Temple's bound by hand for the lowest S level of charges −3, −1, +6 with masses 2, 1, 18

Particles 1, 2 and 3 have charges −3, −1, +6 and masses 2, 1, 18, and move in continuous space. With ħ = 1,
H = p₁²/4 + p₂²/2 + p₃²/36 − 18/r₁ − 6/r₂ + 3/r₁₂,
where r₁ and r₂ are measured from particle 3 and p₃ = −p₁ − p₂.
The S sector has L = 0 and even parity. Its continuum starts at E∞ = −291.6, the 1s energy of the pair (1, 3), whose reduced mass is 1.8. Enclose its lowest level E₁ with a single exponential, relative to the binding energy B = E∞ − E₁.

Bounds are rounded outwards (lower ones down, upper ones up). Gaps and the final percentages come from the printed numbers.

Removing the recoil. Particle 3's kinetic energy and a share of particle 1's attraction form a hydrogenic problem, so p₃²/36 − 1.8/r₁ ≥ −18 × 1.8²/2. That leaves an atom with a fixed centre:
H ≥ H′ = p₁²/4 + p₂²/2 − 16.2/r₁ − 6/r₂ + 3/r₁₂ − 29.16

The next level. Removing the positive term 3/r₁₂ lowers the first levels to −309.6 (1s1s), −296.1 (1s2s), −293.6 (1s3s) and −292.725 (1s4s). On 1s1s, 1s2s and 1s3s, r₁₂ has the matrix D ≈ [0.25552, −0.091989, −0.040014; −0.091989, 1.0014, −0.30812; −0.040014, −0.30812, 2.2506], and by Cauchy–Schwarz 1/r₁₂ is at least the operator that is D⁻¹ on them and 0 elsewhere (Bazley's projection). Adding 3D⁻¹ to their energies gives [−297.3503, 1.2447, 0.3882; 1.2447, −292.8460, 0.4676; 0.3882, 0.4676, −292.1961], with eigenvalues −297.684, −292.929 and −291.779. 1s4s and the higher states stay put, so, rounding down, E₂ ≥ −292.93. With no level in between, (H − E₁)(H + 292.93) ≥ 0, which is Temple's E₁ ≥ ⟨H⟩ − σ²/(−292.93 − ⟨H⟩) for a state with ⟨H⟩ < −292.93 and variance σ².

An uncorrelated function. Take φ = exp(−32.4r₁ − r₂), with θᵢ the angle at particle i:
Hφ/φ ≈ −292.12778 − 89/(18r₂) + 3/r₁₂ − 1.8 cos θ₃.
Here ⟨1/r₂⟩ = 1, ⟨1/r₁₂⟩ ≈ 0.99823 and ⟨cos θ₃⟩ = 0, so ⟨H⟩ ≈ −292.12778 − 4.94444 + 2.99469 = −294.07753, which rounds up to −294.077. Also ⟨1/r₁₂²⟩ ≈ 1.9791, ⟨1/r₂²⟩ = 2, ⟨1/(r₂r₁₂)⟩ = 53298/27889, ⟨cos² θ₃⟩ = 1/3 and ⟨cos θ₃/r₁₂⟩ ≈ 0.028174. The covariances of 1/r₂, 1/r₁₂ and cos θ₃ are
[1.0000, 0.91285, 0; 0.91285, 0.98264, 0.028174; 0, 0.028174, 0.33333].
Weighted by the coefficients in Hφ/φ, the diagonal gives 24.4475 + 8.8438 + 1.0800 and the cross terms −27.3855, so σ² ≈ 6.986. Subtracting 6.986/1.147 gives −300.17 ≤ E₁ ≤ −294.077.

A correlated function. Take φ = exp(−32.4r₁ − 0.8r₂ − 0.05r₁₂):
Hφ/φ ≈ −291.93965 − 232/(45r₂) + 3.075/r₁₂ − 0.81 cos θ₁ − 0.04 cos θ₂ − 1.44 cos θ₃.
Here ⟨1/r₂⟩ ≈ 0.84994, ⟨1/r₁₂⟩ ≈ 0.84897, ⟨cos θ₁⟩ ≈ 0.024659, ⟨cos θ₂⟩ ≈ 0.99871 and ⟨cos θ₃⟩ ≈ 0.0015412, so ⟨H⟩ ≈ −291.93965 − 4.38191 + 2.61058 − 0.01997 − 0.03995 − 0.00222 = −293.77312, which rounds up to −293.773. The covariances of 1/r₂, 1/r₁₂, cos θ₁, cos θ₂ and cos θ₃ are
[0.7219, 0.6685, 0.02063, −0.004644, −7.166e-6; 0.6685, 0.7134, −1.134e-4, −0.004591, 0.02063; 0.02063, −1.134e-4, 0.3332, −1.417e-4, −0.3326; −0.004644, −0.004591, −1.417e-4, 1.177e-4, −1.433e-4; −7.166e-6, 0.02063, −0.3326, −1.433e-4, 0.3333].
Weighted by the coefficients in Hφ/φ, the diagonal gives 19.188 + 6.746 + 0.219 + 0.0000002 + 0.691 and the cross terms −21.983, so σ² ≈ 4.86. Subtracting 4.86/0.843 gives −299.54 ≤ E₁ ≤ −293.773.

For scale, a separate calculation with 111 Hylleraas terms gives −296.0083 ≤ E₁ ≤ −296.0054, whose upper end gives B ≈ 4.41. These are several choices of exp(−αr₁ − βr₂ + γr₁₂), some tuned on a coarse grid:
choice | α, β, γ | E₁ ≤ | σ² | E₁ ≥ | gap/B
hydrogenic | 32.4, 5.6842…, 0 | −292.30 | 231 | none, as ⟨H⟩ > −292.93 | –
tuned for ⟨H⟩ at γ = 0 | 32.4, 3, 0 | −295.97 | 31.6 | −306.37 | 2.4
tuned for Temple at γ = 0 | 32.4, 1, 0 | −294.077 | 6.986 | −300.17 | 1.4
tuned for ⟨H⟩ | 32.4, 2.8, −0.15 | −295.98 | 30.68 | −306.04 | 2.3
tuned for Temple | 32.4, 0.8, −0.05 | −293.773 | 4.86 | −299.54 | 1.3
exact cusps | 32.4, 5.6842…, 2 | −294.321 | 583.5 | −714 | 95

One more term, ψ = (1 + t f) exp(−32.4r₁ − 0.8r₂ − 0.05r₁₂), with t chosen for the lower bound:
f | t | E₁ ≤ | σ² | E₁ ≥ | gap/B
r₁₂² | −0.0087 | −293.838 | 5.03 | −299.38 | 1.3
The table leaves out f = r₁₂, r₁r₂ cos θ₃, (r₁ − r₂)², r₁r₂, r₁, r₂, r₂² and (r₁₂ − r₂), each of which removes under 3% of the lower bound's error. For f = r₁₂², in Lehmann's form, E₁ ≥ −292.93 + ‖(H + 292.93)ψ‖²/⟨ψ|H + 292.93|ψ⟩ ≈ −292.93 − (5.573 + 28.32t + 1644t²)/(0.8431 − 0.5076t − 28.13t²), which at t = −0.0087 is at least −299.38.

Measured from −296.0054, that function's upper bound is 49% of B higher and its lower bound 77% lower, against 310% without repulsion. Bazley's small matrix itself gives E₁ ≥ −297.69, which is 38% lower, and so beats every Temple bound from these one- and two-term functions.